The saturation field of the Hubbard model on a chain with triangles, pentagons and five sites per cell

Spin-½ electrons move on an infinite one-dimensional lattice with sites A, B, C, D and E in each cell. Each cell's bonds, with the far end's cell offset in brackets, are of four types:
  α: A–D, B–D, B–E(1), E–A(1)
  β: C–D, C–E
  γ: D–E
  δ: C–C(1)
Coordination numbers are 2 for A and B, and 4 for C, D and E.

  H = −Σ_bonds t T_ij + Σ_sites U d_i,

with T_ij = Σ_σ (c†_iσ c_jσ + h.c.), n_i = n_i↑ + n_i↓ and d_i = n_i↑ n_i↓. Here t = 1 and U = 12. There is n = 1 electron per site. A field adds −ω times the total Sᶻ. What is the least ω = ω_c at which the state with all spins up is a ground state?

Bounds are rounded outwards (lower ones down, upper ones up), and Lanczos's values of Δ up; a tiny safety margin can shift even round values. Percentages come from the printed bounds.

A lower bound on ω_c. The polarized state cannot hop, and is an eigenstate of H with energy 0 per site. If one flipped spin changes H by Δ, a dilute gas of them wins for ω < −Δ. Apply 3 S⁻_C − S⁻_D − S⁻_E, summed over the cells R with phase exp(ikR) at k = π. Lanczos's recursion from this state has the diagonal elements 0, 12, 3102/259, ≈11.698, ≈8.9196 and squared couplings 144/11, 1036/99, ≈11.359, ≈12.692. Numbers marked ≈ are rounded from exact fractions, which the later steps use. Two vectors give Δ = 6 − √(36 + 144/11) ≤ −1.0064, and further ones −1.0673, −1.0720 and −1.0725.
A larger basis has every configuration, up to translation, that H reaches in a few steps from a flip within one site. With 129 of them, the lowest Δ is about −0.822 at k = 0, −0.835 at π/6, −0.870 at π/3, −0.911 at π/2, −0.952 at 2π/3, −1.040 at 5π/6 and −1.074 at π. At k = π the proved bounds are:
steps | configurations | ω_c is at least
1 | 21 | 1.0160
2 | 55 | 1.0719
3 | 91 | 1.0743
4 | 129 | 1.0744
Going on to 525 configurations adds nothing at this precision.
The flip can also fall apart. A hole at k = π changes H by at most −2.5615, and a distant down electron at k = 0 by at most 8.5108, which together prove nothing.

An upper bound. Spread the terms of one cell of H − ωSᶻ − μ Σ n_i over equivalent places in a cluster operator h, or in several (I, II, …). The whole is then a positive sum of symmetric copies of these, so if all spins up is lowest in each, it is an exact ground state. The table has the least ω for which this was proved, with each type of term's total shared equally and with the shares optimized. In equal sharing, each of several clusters counts once for every symmetric copy that it has per cell. The equivalent sites are A ~ B and D ~ E. Sites are named by position, so B1 is site B of cell 1.
row | sites | bonds | equal weights | optimized | excess over 1.0744 | seconds
(a) | D0 E0; C0 D0; A0 D0; C0 C1 | 1γ; 1β; 1α; 1δ | 4.001 | 2.989 | 178% | 0.2
(b) | C0 D0 E0; A0 C0 D0; C0 D0 C1 | 2β 1γ; 1α 1β; 1β 1δ | 5.872 | 2.096 | 95% | 0.6
(c) | C0 D0 E0; B0 D0 E1; C0 D0 C1 | 2β 1γ; 2α; 1β 1δ | 6.186 | 1.912 | 78% | 0.5
(d) | A0 C0 D0 E0; C0 D0 E0 C1 | 1α 2β 1γ; 2β 1γ 1δ | 4.249 | 1.782 | 66% | 0.4
(e) | B0 C0 D0 E0 C1 | 1α 2β 1γ 1δ | 2.561 | 1.706 | 59% | 0.4
(f) | B0 C0 D0 E0 C1 E1 | 2α 3β 1γ 1δ | 1.687 | 1.626 | 51% | 1
(g) | A0 B0 C0 D0 E0 C1 | 2α 2β 1γ 1δ | 2.215 | 1.657 | 54% | 0.9
(h) | B0 C0 D0 E0 C1 D1 E1 | 2α 4β 2γ 1δ | 1.761 | 1.601 | 49% | 4
(i) | B0 C0 C1 D1 E1 A2 C2 | 2α 2β 1γ 2δ | 2.516 | 1.302 | 21% | 3

Row (a), with sites numbered from 1 as listed, has bonds γ 12 in I, β 12 in II, α 12 in III and δ 12 in IV. At ω = 2.99 and μ = 6.001, take
  h on I = −T_12 + 9.211(d_1 + d_2)/2 − 6.171(n_1 + n_2)/2 − 1.495(Sᶻ_1 + Sᶻ_2)/2.
  h on II = −2 T_12 + 2.788 d_1 + 15.634 d_2 + 0.171 n_1 − 6.251 n_2 − 1.495 Sᶻ_1 − 1.495 Sᶻ_2.
  h on III = −4 T_12 + 24 d_1 − 0.845 d_2 − 12.002 n_1 + 0.42 n_2 − 5.98 Sᶻ_1 − 2.99 Sᶻ_2.
  h on IV = −T_12 + 9.212(d_1 + d_2)/2 − 6.172(n_1 + n_2)/2 − 1.495(Sᶻ_1 + Sᶻ_2)/2.
All spins up has −6.9185, −7.575, −16.067 and −6.9195. With Sᶻ lower by ½, 1, 3/2, … the lowest levels exceed that by about 0.89, 0.0002, 1.64, 1.50 on I; 0.005, 0.0005, 1.50, 2.99 on II; 0.002, 0.002, 5.74, 8.97 on III; 0.89, 0.0003, 1.64, 1.50 on IV. So ω_c ≤ 2.99. The table's 2.989 has a separate certificate, not shown, with less rounded coefficients.

Row (c) has bonds β 12 13, γ 23 in I, α 12 13 in II and β 12, δ 13 in III. At ω = 1.93 and μ = 6.204, take
  h on I = −1.2(T_12 + T_13)/2 − T_23 − 0.096 d_1 + 16.279(d_2 + d_3)/2 + 0.061 n_1 − 6.853(n_2 + n_3)/2 − 0.427 Sᶻ_1 − 1.355(Sᶻ_2 + Sᶻ_3)/2.
  h on II = −4(T_12 + T_13)/2 + 24 d_1 + 3.438(d_2 + d_3)/2 − 12.408 n_1 − 3.239(n_2 + n_3)/2 − 3.86 Sᶻ_1 − 1.987(Sᶻ_2 + Sᶻ_3)/2.
  h on III = −0.8 T_12 − T_13 + 12.156 d_1 − 0.06 d_3 + 4.283 d_2 − 6.177 n_1 − 0.088 n_3 − 2.316 n_2 − 0.871 Sᶻ_1 − 0.632 Sᶻ_3 − 0.518 Sᶻ_2.
All spins up has −7.683, −18.5705 and −9.5915. The levels exceed that by about 0.0008, 0.003, 0.03, 0.44, 1.34, 1.78 on I; 0.004, 0.01, 0.20, 0.69, 4.71, 5.85 on II; 0.005, 0.009, 0.30, 0.49, 1.39, 2.02 on III. So ω_c ≤ 1.93. The table's 1.912 has a separate certificate.

Row (e) has bonds α 13, β 23 24, γ 34, δ 25. At ω = 1.71 and μ = 5.855, take
  h = −4 T_13 − 1.419 T_23 − 0.581 T_24 − T_34 − T_25 + 24 d_1 + 12.312 d_2 − 0.312 d_5 + 19.712 d_3 + 4.288 d_4 − 11.71 n_1 − 6.009 n_2 + 0.154 n_5 − 9.989 n_3 − 1.721 n_4 − 3.42 Sᶻ_1 − 1.081 Sᶻ_2 − 0.629 Sᶻ_5 − 3.079 Sᶻ_3 − 0.341 Sᶻ_4.
All spins up has −33.55. The levels exceed that by about 0.0004, 0.003, 0.02, 0.14, 0.59, 0.82, 1.85, 2.49, 7.91, 8.55. So ω_c ≤ 1.71. The table's 1.706 has a separate certificate.

Row (f) has bonds α 13 16, β 23 24 56, γ 34, δ 25. At ω = 1.63 and μ = 4.71, take
  h = −2.219 T_13 − 1.781 T_16 − 1.008 T_23 − 0.855 T_24 − 0.137 T_56 − T_34 − T_25 + 24 d_1 + 10.875 d_2 + 1.125 d_5 + 12.769 d_3 + 9.694 d_4 + 1.537 d_6 − 9.42 n_1 − 4.745 n_2 + 0.035 n_5 − 5.34 n_3 − 3.89 n_4 − 0.19 n_6 − 3.26 Sᶻ_1 − 0.98 Sᶻ_2 − 0.65 Sᶻ_5 − 1.674 Sᶻ_3 − 0.974 Sᶻ_4 − 0.612 Sᶻ_6.
All spins up has −27.625. The levels exceed that by about 0.001, 0.002, 0.009, 0.04, 0.58, 0.72, 1.56, 1.96, 3.12, 3.74, 7.47, 8.15. So ω_c ≤ 1.63. The table's 1.626 has a separate certificate.

Row (i) is best, and equal weights reach only 1.687. Result: 1.0744 ≤ ω_c ≤ 1.302. So no larger complex can lie more than 0.2276 per flip below the best of the trial states. The upper bound comes from row (i), by a separate certificate that is not shown.